Ground-state bootstrap of three planar rotors with gear-like coupling

The angles φⱼ have period 2π, and nⱼ = −i ∂/∂φⱼ has no cut-off. H = n₁² + n₂² + 0.5n₃² + V, with
  V = −6 cos φ₁ − 6 cos φ₂ − 6 cos φ₃ − 0.5 cos(φ₁ + φ₃) − 0.5 cos(2φ₁ + φ₂) − 0.5 cos(2φ₂ + φ₃).
Bound the ground energy E₀ on both sides.

Bounds are rounded outwards (lower ones down, upper ones up). Gaps and growth factors come from the printed numbers.

The ground state is invariant under (φ₁, φ₂, φ₃) → (−φ₁, −φ₂, −φ₃). For an angle θ, write i[H, θ] = 2κm with [θ, m] = i, and V′ = i[m, V]. The stationarity of m sin tθ is the recursion 2κt⟨m cos tθ m⟩ = ⟨V′ sin tθ⟩ − ½κt³⟨cos tθ⟩. For instance, at t = 1:
  θ = 2φ₁ + φ₂: κ = 5, m = 0.4n₁ + 0.2n₂, V′ = 2.4 sin φ₁ + 1.2 sin φ₂ + 0.2 sin(φ₁ + φ₃) + 0.5 sin(2φ₁ + φ₂) + 0.2 sin(2φ₂ + φ₃)
    ⟨m cos θ m⟩ = 0.025 + 0.06⟨cos 2φ₁⟩ + 0.12⟨cos(φ₁ + φ₂)⟩ − 0.25⟨cos(2φ₁ + φ₂)⟩ + 0.01⟨cos(φ₁ + φ₂ − φ₃)⟩ − 0.12⟨cos(3φ₁ + φ₂)⟩ − 0.06⟨cos(2φ₁ + 2φ₂)⟩ + 0.01⟨cos(2φ₁ − φ₂ − φ₃)⟩ − 0.01⟨cos(3φ₁ + φ₂ + φ₃)⟩ − 0.025⟨cos(4φ₁ + 2φ₂)⟩ − 0.01⟨cos(2φ₁ + 3φ₂ + φ₃)⟩
  θ = φ₁ + φ₃: κ = 1.5, m = (2n₁ + n₃)/3, V′ = (24 sin φ₁ + 12 sin φ₃ + 3 sin(φ₁ + φ₃) + 4 sin(2φ₁ + φ₂) + sin(2φ₂ + φ₃))/6
    ⟨m cos θ m⟩ = (3 + 12⟨cos φ₁⟩ + 24⟨cos φ₃⟩ − 9⟨cos(φ₁ + φ₃)⟩ − 24⟨cos(2φ₁ + φ₃)⟩ + 4⟨cos(φ₁ + φ₂ − φ₃)⟩ − 12⟨cos(φ₁ + 2φ₃)⟩ + ⟨cos(φ₁ − 2φ₂)⟩ − 3⟨cos(2φ₁ + 2φ₃)⟩ − 4⟨cos(3φ₁ + φ₂ + φ₃)⟩ − ⟨cos(φ₁ + 2φ₂ + 2φ₃)⟩)/36

For a real periodic F, H is the local energy ε = (H exp F)/exp F plus a positive form in the operators ∂ⱼ − ∂ⱼF. Take
  F = 1.61 cos φ₁ + 1.59 cos φ₂ + 2.38 cos φ₃ + 0.07 cos(φ₁ + φ₃) + 0.05 cos(2φ₁ + φ₂) + 0.05 cos(2φ₂ + φ₃)
  ∂₁F = −1.61 sin φ₁ − 0.07 sin(φ₁ + φ₃) − 0.1 sin(2φ₁ + φ₂)
  ∂₂F = −1.59 sin φ₂ − 0.05 sin(2φ₁ + φ₂) − 0.1 sin(2φ₂ + φ₃)
  ∂₃F = −2.38 sin φ₃ − 0.07 sin(φ₁ + φ₃) − 0.05 sin(2φ₂ + φ₃)
  ε = −3.99175 − 4.4733 cos φ₁ − 4.41 cos φ₂ − 4.9227 cos φ₃ + 1.21655 cos 2φ₁ − 0.161 cos(φ₁ + φ₂) − 0.395 cos(φ₁ + φ₃) + 1.20455 cos 2φ₂ − 0.159 cos(φ₂ + φ₃) + 1.4161 cos 2φ₃ − 0.25 cos(2φ₁ + φ₂) + 0.1127 cos(2φ₁ + φ₃) − 0.007 cos(φ₁ + φ₂ − φ₃) + 0.0833 cos(φ₁ + 2φ₃) − 0.00175 cos(φ₁ − 2φ₂) − 0.275 cos(2φ₂ + φ₃) + 0.161 cos(3φ₁ + φ₂) + 0.0795 cos(2φ₁ + 2φ₂) + 0.003675 cos(2φ₁ + 2φ₃) − 0.005 cos(2φ₁ − φ₂ − φ₃) + 0.159 cos(3φ₂ + φ₃) + 0.0595 cos(2φ₂ + 2φ₃) + 0.007 cos(3φ₁ + φ₂ + φ₃) + 0.00175 cos(φ₁ + 2φ₂ + 2φ₃) + 0.00625 cos(4φ₁ + 2φ₂) + 0.005 cos(2φ₁ + 3φ₂ + φ₃) + 0.005625 cos(4φ₂ + 2φ₃)
A sum of squares proves ε ≥ −14.73, so E₀ ≥ −14.73.

At level L, an operator O combines products of up to L of V's exponentials, and of up to L − 1 with one nⱼ. Every state has ⟨O†O⟩ ≥ 0, and the ground state is stationary and has ⟨O†[H, O]⟩ ≥ 0 too. The least and greatest ⟨H⟩ that they allow bound E₀, by exactly checked semidefinite duals. The gap is from the lower bound to the best trial energy, relative to the zero-point energy, E₀ − min V ≈ 5.14.

L | operators | lower, from ⟨O†O⟩ alone | lower | upper | gap | seconds
1 | 16 | −14.61 | −14.59 | none | 0.044 | 0.2
2 | 110 | −14.3641 | −14.36252 | −14.19 | 8.4×10⁻⁵ | 110

Trial states give E₀ ≤ −14.3550 (a product state) and E₀ ≤ −14.36209 (all |nⱼ| ≤ 9). With constraints left out at level 2:

restriction | lower | distance from the best trial energy grows by
no product of two exponentials | −14.3678 | ×13
no new operator uses 2φ₁ + φ₂ | −14.3634 | ×3.0
no new operator uses φ₁ | −14.3632 | ×2.6

The constraints bound other means too. The last two columns are uncertified.

mean of | certified at level 2, with ⟨H⟩ ≤ the trial energy | an optimum of ⟨O†O⟩ ≥ 0 at level 1 | product state
cos(2φ₁ + φ₂) | [0.51494, 0.51518] | 0.53 | 0.50
cos(φ₁ + φ₃) | [0.79196, 0.79222] | 0.80 | 0.79

The harmonic approximation min V + ½Σω, with min V ≈ −19.5 and ω ≈ 2.60, 3.88, 4.38, gives −14.07, which is provably too high.